# Ruling out fractional charges with products of consecutive integers: two Zn–C σ bonds and one empty orbital of dimethylzinc

Dimethylzinc (C₂H₆Zn, SMILES C[Zn]C, with its heavy atoms numbered from the left). Bond lengths in Å: C1–Zn, Zn–C3 2.04. We keep 4 electrons in 5 atom-centred combinations of RHF/def2-SVP orbitals, and freeze the other 44. They are 1 = sp(C1→Zn), 2 = sp(Zn→C1), 3 = sp(Zn→C3), 4 = sp(C3→Zn), 5 = p(Zn). Only h_pp and the Coulomb integrals (pp|qq) are kept, with the mean field of the other repulsion integrals included in h.

H = Σ h_pq E_pq + ½ Σ (pq|rs) (E_pq E_rs − δ_qr E_ps), where E_pq = a†_p↑ a_q↑ + a†_p↓ a_q↓. It is defined by these rounded integrals, in millihartree, with h_pq = h_qp and (pq|rs) = (qp|rs) = (rs|pq). Any others are zero.
h11 = −1229, h22 = −919, h33 = −919, h44 = −1229, h55 = −881
(11|11) = 726, (11|22) = 362, (11|33) = 202, (11|44) = 154, (11|55) = 254, (22|22) = 388, (22|33) = 268, (22|44) = 202, (22|55) = 315, (33|33) = 388, (33|44) = 362, (33|55) = 315, (44|44) = 726, (44|55) = 254, (55|55) = 340

Proved bounds with decimals are rounded down, and the gaps between bounds come from the printed numbers. Means, estimates and other approximate numbers below are rounded one at a time, so a list of them can miss its exact total in the last digit, and one that shows as zero may just be small. The bounds and gains that are used to compare choices come from unrounded coefficients, so a proof with rounded ones can differ from them. Choices that are combined are tuned again together, so their gains do not simply add.

With no hopping, H depends only on the occupations n_p, which are 0, 1 or 2 and add up to 4:
H = Σ h_pp n_p + ½ Σ (pp|pp) n_p (n_p − 1) + Σ_{p<q} (pp|qq) n_p n_q.
Its lowest value E belongs to the best way of assigning whole electrons to the atoms' orbitals. Finding that is hard in general, and a lower bound that is to stay tight as a real molecule's bonds are pulled apart has to solve a problem of this type. The aim is to prove which assignment is best without listing them all.

## Letting the occupations be any real numbers

Eliminate n5 with the total, and complete the square in each of the others. The weights are all positive, and the constant that is left gives E ≥ −2925.8. All the squares vanish when every orbital has the same potential, as in electronegativity equalization, which happens at
n ≈ (1.66, −0.19, −0.19, 1.66, 1.05).

## A good assignment

Rounding these so as to keep their total gives the occupations 10021, with the energy −2772. Now try moving one electron at a time.
From 10021, the best moves change the energy by 0 for 4 → 1, 55 for 4 → 2, −76 for 5 → 1 and −34 for 5 → 2. Take 5 → 1.
From 20020, the best moves change the energy by 42 for 1 → 2, 76 for 1 → 5, 42 for 4 → 3 and 76 for 4 → 5. None of them lowers it, so E ≤ −2848.

## Using that they are integers

Any sum q of occupations, with signs, is an integer, so (q − k)(q − k − 1) ≥ 0 for every integer k. Products of any two of the n_p and 2 − n_p are nonnegative too. We may subtract positive multiples of these from H, so long as its quadratic part stays positive, and complete the squares again. A product can help only if it is negative where the bound is now reached. And if the proof is to be exact, the product must be zero for the best assignment.

So in each round we use the unrounded occupations to evaluate (q − k)(q − k − 1) for every short sum q, with the k that makes it lowest, and every product of two of the n_p and 2 − n_p. Each table below has up to ten of the negative ones, picked to favour those that are short, strongly negative, and zero for our assignment. Rounding their tuned multiples can make the quadratic part negative, so we try five choices of safety margin and number of decimals, and keep the first whose bound rounds up to the highest integer.

## Round 1

With sums of up to three occupations, there are 110 products to choose from.

| product | its value there | gain, if it alone is added (computed) |
| --- | --- | --- |
| (n1 − 1)(n1 − 2) | −0.22 | 21 |
| (n4 − 1)(n4 − 2) | −0.22 | 21 |
| n2 (n2 + 1) | −0.15 | 1 |
| n3 (n3 + 1) | −0.15 | 1 |
| (n1 + n2 − 1)(n1 + n2 − 2) | −0.25 | 10 |
| (n1 + n3 − 1)(n1 + n3 − 2) | −0.25 | 6 |
| (n1 + n4 − 3)(n1 + n4 − 4) | −0.22 | 11 |
| (n2 + n3 + 1)(n2 + n3) | −0.23 | 2 |
| (n2 + n4 − 1)(n2 + n4 − 2) | −0.25 | 6 |
| (n3 + n4 − 1)(n3 + n4 − 2) | −0.25 | 10 |

Each of these is zero for 20020.

Tuning all the multiples together, and leaving out those that add little, subtract
121(n1 − 1)(n1 − 2) + 121(n4 − 1)(n4 − 2) + 25(n1 + n2 − 1)(n1 + n2 − 2) + 25(n3 + n4 − 1)(n3 + n4 − 2)
Completing the squares exactly then gives E ≥ −2872.2.

## Round 2

With the best multiples, the squares now vanish at n ≈ (2.00, −1.00, −1.00, 2.00, 2.00).

| product | its value there | gain, if it alone is added (computed) |
| --- | --- | --- |
| n2 (2 − n2) | −3.00 | 21 |
| n2 (2 − n3) | −3.00 | 20 |

Each of these is zero for 20020.

Tuning all the multiples together, and leaving out those that add little, subtract in all
191.1(n1 − 1)(n1 − 2) + 130.6(n4 − 1)(n4 − 2) + 24.3(n1 + n2 − 1)(n1 + n2 − 2) + 40.4(n3 + n4 − 1)(n3 + n4 − 2) + 18.3 n2 (2 − n2)
Completing the squares exactly then gives E ≥ −2850.9.

## Round 3

With the best multiples the quadratic part becomes flat in some directions, so the bound is now reached on a whole line or plane, and what matters is a product's mean over a distribution there. The distribution that the products so far can't rule out has means and variances of about
(1.99, 0.00, −0.51, 1.98, 0.55) and (0.01, 0.00, 0.42, 0.02, 0.38).

| product | its mean there | gain, if it alone is added (computed) |
| --- | --- | --- |
| n3 (2 − n3) | −1.71 | 3 |
| n3 n4 | −1.11 | 3 |
| (n1 + n4 − 3)(n1 + n4 − 4) | −0.04 | 1 |
| (n3 + n5)(n3 + n5 − 1) | −0.04 | 1 |
| (n1 + n2 + n4 − 3)(n1 + n2 + n4 − 4) | −0.04 | 1 |
| (n1 + n4 − n2 − 3)(n1 + n4 − n2 − 4) | −0.04 | 0 |
| (n1 + n5 − n4)(n1 + n5 − n4 − 1) | −0.12 | 1 |
| (n1 − n3 − n4)(n1 − n3 − n4 − 1) | −0.11 | 1 |
| (n1 − n3 − n5 − 1)(n1 − n3 − n5 − 2) | −0.04 | 0 |
| (n2 + n3 + n5)(n2 + n3 + n5 − 1) | −0.04 | 1 |

Each of these is zero for 20020.

Tuning all the multiples together, and leaving out those that add little, subtract in all
202(n1 − 1)(n1 − 2) + 202(n4 − 1)(n4 − 2) + 25 n2 (2 − n2) + 25 n3 (2 − n3)
Completing the squares exactly then gives E ≥ −2848.1.

## Result

Every assignment has an integer energy, so the bound can be rounded up. That proves that E = −2848 exactly for this Hamiltonian, and that no assignment is better than 20020. Letting the occupations be any real numbers made the first bound too low by about 78 millihartree.

# The same method for H₈⁻ as a flat ring with equal angles and spacing 2.30 Å

H₈⁻, as a flat ring with equal angles and spacing 2.30 Å. We keep all 9 electrons, in 8 atom-centred combinations of ROHF/STO-6G orbitals of the doublet. They are 1 = s(H1), 2 = s(H2), 3 = s(H3), 4 = s(H4), 5 = s(H5), 6 = s(H6), 7 = s(H7), 8 = s(H8). Only h_pp and the Coulomb integrals (pp|qq) are kept, with the mean field of the other repulsion integrals included in h.

H = Σ h_pq E_pq + ½ Σ (pq|rs) (E_pq E_rs − δ_qr E_ps), where E_pq = a†_p↑ a_q↑ + a†_p↓ a_q↓. It is defined by these rounded integrals, in units of 5 millihartree, with h_pq = h_qp and (pq|rs) = (qp|rs) = (rs|pq). Any others are zero.
h11 = −293, h22 = −293, h33 = −293, h44 = −293, h55 = −293, h66 = −293, h77 = −293, h88 = −293
(11|11) = 156, (11|22) = 46, (11|33) = 25, (11|44) = 19, (11|55) = 18, (11|66) = 19, (11|77) = 25, (11|88) = 46, (22|22) = 156, (22|33) = 46, (22|44) = 25, (22|55) = 19, (22|66) = 18, (22|77) = 19, (22|88) = 25, (33|33) = 156, (33|44) = 46, (33|55) = 25, (33|66) = 19, (33|77) = 18, (33|88) = 19, (44|44) = 156, (44|55) = 46, (44|66) = 25, (44|77) = 19, (44|88) = 18, (55|55) = 156, (55|66) = 46, (55|77) = 25, (55|88) = 19, (66|66) = 156, (66|77) = 46, (66|88) = 25, (77|77) = 156, (77|88) = 46, (88|88) = 156

With no hopping, H depends only on the occupations n_p, which are 0, 1 or 2 and add up to 9:
H = Σ h_pp n_p + ½ Σ (pp|pp) n_p (n_p − 1) + Σ_{p<q} (pp|qq) n_p n_q.
Its lowest value E belongs to the best way of assigning whole electrons to the atoms' orbitals.

## Letting the occupations be any real numbers

Eliminate n8 with the total, and complete the square in each of the others. The weights are all positive, and the constant that is left gives E ≥ −1546.88. All the squares vanish when every orbital has the same potential, as in electronegativity equalization, which happens at
n ≈ (1.13, 1.13, 1.13, 1.13, 1.13, 1.13, 1.13, 1.12).

## A good assignment

Rounding these so as to keep their total gives the occupations 21111111, with the energy −1491. Now try moving one electron at a time.
From 21111111, the best moves change the energy by 0 for 1 → 2, 0 for 1 → 3, 0 for 1 → 4 and 0 for 1 → 5. None of them lowers it, so E ≤ −1491.

## Round 1

With sums of up to four occupations, there are 968 products to choose from.

| product | its value there | gain, if it alone is added (computed) |
| --- | --- | --- |
| (n1 − 1)(n1 − 2) | −0.11 | 1.1 |
| (n2 − 1)(n2 − 2) | −0.11 | 1.1 |
| (n3 − 1)(n3 − 2) | −0.11 | 1.1 |
| (n4 − 1)(n4 − 2) | −0.11 | 1.1 |
| (n5 − 1)(n5 − 2) | −0.11 | 1.1 |
| (n6 − 1)(n6 − 2) | −0.11 | 1.1 |
| (n7 − 1)(n7 − 2) | −0.11 | 1.1 |
| (n8 − 1)(n8 − 2) | −0.11 | 1.1 |
| (n1 + n2 − 2)(n1 + n2 − 3) | −0.19 | 3.0 |
| (n1 + n3 − 2)(n1 + n3 − 3) | −0.19 | 2.4 |

Each of these is zero for 21111111.

Tuning all the multiples together, and leaving out those that add little, subtract
43.9(n1 − 1)(n1 − 2) + 43.9(n2 − 1)(n2 − 2) + 48.7(n3 − 1)(n3 − 2) + 46.8(n4 − 1)(n4 − 2) + 47.3(n5 − 1)(n5 − 2) + 47.3(n6 − 1)(n6 − 2) + 46.9(n7 − 1)(n7 − 2) + 48.7(n8 − 1)(n8 − 2) + 9.2(n1 + n2 − 2)(n1 + n2 − 3)
Completing the squares exactly then gives E ≥ −1504.41.

## Round 2

With the best multiples the quadratic part becomes flat in some directions, so the bound is now reached on a whole line or plane, and what matters is a product's mean over a distribution there. The distribution that the products so far can't rule out has means and variances of about
(1.07, 1.07, 1.17, 1.14, 1.13, 1.13, 1.14, 1.17) and (0.06, 0.06, 0.14, 0.12, 0.11, 0.11, 0.12, 0.14).

| product | its mean there | gain, if it alone is added (computed) |
| --- | --- | --- |
| (n1 + n8 − 2)(n1 + n8 − 3) | −0.16 | 0.9 |
| (n2 + n3 − 2)(n2 + n3 − 3) | −0.16 | 0.9 |
| (n3 + n4 − 2)(n3 + n4 − 3) | −0.20 | 1.0 |
| (n4 + n5 − 2)(n4 + n5 − 3) | −0.19 | 0.8 |
| (n5 + n6 − 2)(n5 + n6 − 3) | −0.17 | 0.7 |
| (n6 + n7 − 2)(n6 + n7 − 3) | −0.19 | 0.8 |
| (n7 + n8 − 2)(n7 + n8 − 3) | −0.20 | 1.0 |
| (n1 + n3 + n4 − 3)(n1 + n3 + n4 − 4) | −0.21 | 1.0 |
| (n1 + n3 + n6 − 3)(n1 + n3 + n6 − 4) | −0.19 | 0.3 |
| (n2 + n7 + n8 − 3)(n2 + n7 + n8 − 4) | −0.21 | 1.0 |

Each of these is zero for 21111111.

Tuning all the multiples together, and leaving out those that add little, subtract in all
44(n1 − 1)(n1 − 2) + 44(n2 − 1)(n2 − 2) + 44(n3 − 1)(n3 − 2) + 44(n4 − 1)(n4 − 2) + 44(n5 − 1)(n5 − 2) + 44(n6 − 1)(n6 − 2) + 44(n7 − 1)(n7 − 2) + 45(n8 − 1)(n8 − 2) + 9(n1 + n2 − 2)(n1 + n2 − 3) + 8(n1 + n8 − 2)(n1 + n8 − 3) + 9(n2 + n3 − 2)(n2 + n3 − 3) + 9(n3 + n4 − 2)(n3 + n4 − 3) + 9(n4 + n5 − 2)(n4 + n5 − 3) + 9(n5 + n6 − 2)(n5 + n6 − 3) + 9(n6 + n7 − 2)(n6 + n7 − 3) + 8(n7 + n8 − 2)(n7 + n8 − 3)
Completing the squares exactly then gives E ≥ −1495.19.

## Round 3

With the best multiples the quadratic part becomes flat in some directions, so the bound is now reached on a whole line or plane, and what matters is a product's mean over a distribution there. The distribution that the products so far can't rule out has means and variances of about
(1.13, 1.12, 1.12, 1.13, 1.12, 1.12, 1.13, 1.12) and (0.11, 0.11, 0.11, 0.11, 0.11, 0.11, 0.11, 0.11).

| product | its mean there | gain, if it alone is added (computed) |
| --- | --- | --- |
| (n1 + n3 − 2)(n1 + n3 − 3) | −0.14 | 0.1 |
| (n1 + n7 − 2)(n1 + n7 − 3) | −0.14 | 0.1 |
| (n2 + n4 − 2)(n2 + n4 − 3) | −0.14 | 0.1 |
| (n2 + n8 − 2)(n2 + n8 − 3) | −0.14 | 0.1 |
| (n3 + n5 − 2)(n3 + n5 − 3) | −0.14 | 0.1 |
| (n4 + n6 − 2)(n4 + n6 − 3) | −0.14 | 0.1 |
| (n5 + n7 − 2)(n5 + n7 − 3) | −0.14 | 0.1 |
| (n6 + n8 − 2)(n6 + n8 − 3) | −0.14 | 0.1 |
| (n1 + n3 + n5 + n7 − 4)(n1 + n3 + n5 + n7 − 5) | −0.25 | 0.3 |
| (n2 + n4 + n6 + n8 − 4)(n2 + n4 + n6 + n8 − 5) | −0.25 | 0.3 |

Each of these is zero for 21111111.

Tuning all the multiples together, and leaving out those that add little, subtract in all
34.1(n1 − 1)(n1 − 2) + 34.1(n2 − 1)(n2 − 2) + 34.1(n3 − 1)(n3 − 2) + 34.2(n4 − 1)(n4 − 2) + 34.1(n5 − 1)(n5 − 2) + 34.1(n6 − 1)(n6 − 2) + 34.1(n7 − 1)(n7 − 2) + 34.1(n8 − 1)(n8 − 2) + 13.9(n1 + n2 − 2)(n1 + n2 − 3) + 13.9(n1 + n8 − 2)(n1 + n8 − 3) + 13.9(n2 + n3 − 2)(n2 + n3 − 3) + 13.9(n3 + n4 − 2)(n3 + n4 − 3) + 13.9(n4 + n5 − 2)(n4 + n5 − 3) + 13.9(n5 + n6 − 2)(n5 + n6 − 3) + 13.9(n6 + n7 − 2)(n6 + n7 − 3) + 13.9(n7 + n8 − 2)(n7 + n8 − 3) + 3.2(n1 + n3 − 2)(n1 + n3 − 3) + 3.2(n1 + n7 − 2)(n1 + n7 − 3) + 3.2(n2 + n4 − 2)(n2 + n4 − 3) + 3.2(n2 + n8 − 2)(n2 + n8 − 3) + 3.2(n3 + n5 − 2)(n3 + n5 − 3) + 3.2(n4 + n6 − 2)(n4 + n6 − 3) + 3.2(n5 + n7 − 2)(n5 + n7 − 3) + 3.2(n6 + n8 − 2)(n6 + n8 − 3)
Completing the squares exactly then gives E ≥ −1491.40.

## Result

Every assignment has an integer energy, so the bound can be rounded up. That proves that E = −1491 exactly for this Hamiltonian, and that no assignment is better than 21111111. Letting the occupations be any real numbers made the first bound too low by about 279 millihartree.